Inner projections for two particles on a 3-sphere, with softened dipolar repulsion

Two spin-½ fermions on the surface of a 3-sphere in ℝ⁴ have H = −½(∇₁² + ∇₂²) + V, with V = 8/(1 + r³) along the chord r, for unit radius. E is the lowest level of symmetry ¹P°, whose states are functions of r times z₁ + z₂.

Bounds are rounded outwards (lower ones down, upper ones up). Gaps come from the printed numbers.

Write the state as f(r) times the free state with orbital momenta 0 and 1. On f, H = 3/2 + K + V, and means ⟨…⟩ have the weight r²(4 − r²)^(3/2) on [0, 2]. Here Krᵏ = ¼k(k + 6) rᵏ − k(k + 1) rᵏ⁻², so Kr² = −6 + 4r² and Kr³ = −12r + (27/4)r³. Its levels are 0, 4, 10, … ⟨Krᵏ⟩ = 0 and ⟨r⟩ = μ = (128/35)/π ≈ 1.164105 give ⟨r²⟩ = 3/2, ⟨r³⟩ = (16/9)μ, ⟨r⁴⟩ = 3, ⟨r⁵⟩ = (128/33)μ, ⟨r⁶⟩ = 7, ⟨r⁷⟩ = (4096/429)μ, ⟨r⁸⟩ = 18 and ⟨r⁹⟩ = (32768/1287)μ.

Schwarz's inequality gives V ≥ |g⟩⟨g|/⟨g²/V⟩ for any g. Choosing g = (K − ε)f makes this weaker repulsion solvable: it lifts as many of K's levels above ε as the quadratic form G = ⟨fg⟩ + ⟨g²/V⟩ has negative directions. Try f = 1, with Kf = 0 and 1/V = (1 + r³)/8:
⟨(1 + r³)f²⟩ = ⟨1 + r³⟩ = 1 + (16/9)μ.
So G ≈ 0.38369ε² − ε, negative from 0 to 2.606. Hence E − 3/2 ≥ 2.606.

At ε = 2.832, one level must be lifted:
f = 1 + 1.2r² − 0.015r³
g = −10.032 + 0.18r + 1.4016r² − 0.05877r³
⟨fg⟩ ≈ ⟨−10.032 + 0.18r − 10.6368r² + 0.30771r³ + 1.67922r⁴ − 0.091548r⁵ + 0.00088155r⁶⟩ ≈ −20.5104
⟨g²/V⟩ ≈ ⟨12.5801 − 0.45144r − 3.51116r² + 12.7906r³ − 0.208524r⁴ − 3.53176r⁵ + 0.210899r⁶ + 0.242916r⁷ − 0.020593r⁸ + 0.000431739r⁹⟩ ≈ 20.5040.
G ≈ −0.0064 < 0, so E − 3/2 ≥ 2.832. Bazley's projection on 1, 2, 4, 8 and 16 of K's eigenfunctions gives 2.606, 2.8326, 2.83355, 2.83403471 and 2.834034990.

Building f from the first n of 1, r², r³, …, with Rayleigh–Ritz in the same, encloses E − 3/2. Gaps are relative to V's shift of this level, about 2.83.
n | lower | upper | gap | time
2 | 2.8326 | 2.8344 | 0.064% | 8 ms
3 | 2.8327 | 2.8344 | 0.060% | 10 ms
4 | 2.833947 | 2.834044 | 0.0034% | 20 ms
6 | 2.8340271 | 2.8340355 | 0.00030% | 30 ms
8 | 2.83403485 | 2.83403500 | 5.3×10⁻⁶% | 40 ms
12 | 2.83403499132 | 2.83403499141 | 3.2×10⁻⁹% | 70 ms
So 4.33403499132 ≤ E ≤ 4.33403499141.